20 strictly correlated electrons in an exponential cloud with a dome-shaped core

In continuous three-dimensional space, 20 electrons have a density ρ that is the sum of a part ∝ (1 − r²/4)² for r < 2, holding 1.5, and a part ∝ exp(−r), holding 18.5. Pairs at distance d repel with w = 1/d. V is the least mean repulsion of any plan, a joint distribution of the 20 positions with density ρ.

Bounds on V and on integrals are rounded outwards (lower ones down, upper ones up), and percentages come from the printed numbers unless stated otherwise. The tangent's constant term is rounded down.

For a closed-form bound, project each position stereographically to a unit vector X in four dimensions, with r = 2 on the equator. Then 1/d = cc′/|X − X′| for c² = 4/(4 + r²). By its tangent in |X − X′|² near 1.45², 1/|X − X′| is at least 0.7064 + 0.328 X·X′. The pair sums are squares of Σc and ΣcX less self-terms, and a mean square is at least the squared mean. With ∫ρc ≥ 12.51, ∫ρc² ≤ 8.623 and |∫ρcX| ≥ 0.23, this gives V ≥ ½[0.7064(12.51² − 8.623) + 0.328(0.23² − 8.623)] ≥ 50.8.

Upper bounds. The mean number N(r) within r is 1, 2, … at r = 0.738, 0.983, 1.18, 1.36, 1.53, 1.71, 1.90, 2.10, 2.31, 2.51, 2.73, 2.96, 3.21, 3.48, 3.79, 4.16, 4.60, 5.21, 6.19. Cut ρ into 2000 thin shells of equal weight, deal them into 100 equally likely configurations, optimize each one's angles and rotate it at random. Placing electrons at N(r) = t, 1 + t, 2 + t, … for 0 < t < 1 gives V ≤ 54.909, the zigzag t, 2 − t, 2 + t, 4 − t, 4 + t, … gives 54.846, and annealing the deal gives 54.830 (11 s).

Lower bounds. Suppose w ≥ g = u(r) + u(r′) + Σ_{l≤L} K_l(r, r′) P_l(cos θ) at all radii and mutual angles θ, where each kernel K_l is positive semidefinite. Summed over all pairs and self-pairs, its term is a sum of squared multipole moments, which average at least those of ρ (zero for l > 0). So V ≥ 19∫ρu + ½∬ρρK₀ − ½Σ∫ρK_l(r, r). A semidefinite program finds g in 20 radial splines, and interval arithmetic checks it everywhere, lowering it slightly where needed. Gaps to the best plan are relative to its repulsion:
L | unknowns | V ≥ | gap | time | g at r = r′ = 2.5
0 | 210 | 40.247 | 27% | 4 s | 0.200
1 | 420 | 51.699 | 5.7% | 8 s | 0.282 + 0.124 cos θ
2 | 630 | 53.862 | 1.8% | 9 s | 0.308 + 0.161 cos θ + 0.054 P₂
3 | 840 | 54.665 | 0.30% | 9 s | 0.325 + 0.195 cos θ + 0.093 P₂ + 0.032 P₃
4 | 1050 | 54.779 | 0.093% | 13 s | 0.332 + 0.208 cos θ + 0.110 P₂ + 0.046 P₃ + 0.012 P₄
6 | 1470 | no gain | 0.093% | 26 s | 0.332 + 0.209 cos θ + 0.111 P₂ + 0.047 P₃ + 0.013 P₄
Terms of g under 0.0005 in size are left out.

So 54.779 ≤ V ≤ 54.830. What follows is uncertified. In the best plan, multipole fluctuations account for 7% of the unrounded gap (l = 1), 14% (l = 2), 5% (l = 3) and 13% (l = 4). The rest is any other l, w − g on the plan's pairs, and discretization.

The bound's derivative approximates the Kantorovich potential v = δV/δρ; a trap −v would balance the repulsion. The last three columns are averages over the best plan, for an electron at r and for the count within r:
r | N(r) | ρ | v − v(8.3) | r² × outward force | distance to nearest neighbour | count's variance
0.4 | 0.20 | 0.67 | 6.71 | 0.14 | 1.3 | 0.2
0.61 | 0.61 | 0.56 | 6.49 | 0.45 | 1.4 | 0.2
1.1 | 2.58 | 0.34 | 5.77 | 1.95 | 1.4 | 0.6
1.5 | 4.81 | 0.20 | 5.11 | 3.72 | 1.5 | 0.7
1.9 | 6.98 | 0.11 | 4.47 | 5.62 | 1.7 | 1.1
2.3 | 8.97 | 0.074 | 3.88 | 7.46 | 1.9 | 1.1
2.7 | 10.87 | 0.049 | 3.35 | 9.13 | 2.1 | 0.7
3.2 | 12.97 | 0.030 | 2.77 | 10.97 | 2.4 | 0.9
3.9 | 15.32 | 0.015 | 2.10 | 12.93 | 2.8 | 0.6
4.8 | 17.36 | 0.0061 | 1.43 | 14.72 | 3.4 | 0.8
6.9 | 19.41 | 0.00074 | 0.424 | 16.95 | 5.1 | 0.2
8.3 | 19.80 | 0.00018 | 0 | 17.60 | 6.4 | 0.2

How closely the rounded series for g follow w at r = r′ = 2.5 (rounded and not yet lowered, they can slightly exceed it):
θ | w | L = 1 | L = 2 | L = 4 | L = 6
15° | 1.532 | 0.402 | 0.512 | 0.677 | 0.680
30° | 0.773 | 0.389 | 0.481 | 0.596 | 0.598
45° | 0.523 | 0.370 | 0.435 | 0.494 | 0.494
60° | 0.400 | 0.344 | 0.382 | 0.399 | 0.398
75° | 0.329 | 0.314 | 0.328 | 0.328 | 0.327
90° | 0.283 | 0.282 | 0.281 | 0.282 | 0.281
105° | 0.252 | 0.250 | 0.245 | 0.252 | 0.252
120° | 0.231 | 0.220 | 0.221 | 0.231 | 0.230
150° | 0.207 | 0.175 | 0.202 | 0.206 | 0.205
180° | 0.200 | 0.158 | 0.201 | 0.200 | 0.200

Each program's dual is a relaxed pair distribution. In any plan 20 + 2⟨Σ_{i<j} P_l(cos θ)⟩ is a mean square, but these distributions need to keep it nonnegative only for l ≤ L:
l | L = 1 | L = 2 | L = 4 | L = 6 | plan
1 | 0.1 | 0.2 | 0.1 | 0.1 | 0.04
2 | −164 | 0.3 | 1.5 | 1.5 | 1.6
3 | 48 | −155 | 0.1 | 0.1 | 0.3
4 | 150 | 146 | 13 | 13 | 13
5 | −13 | 4 | −4 | 0.5 | 1.5
6 | −78 | 116 | 80 | 81 | 74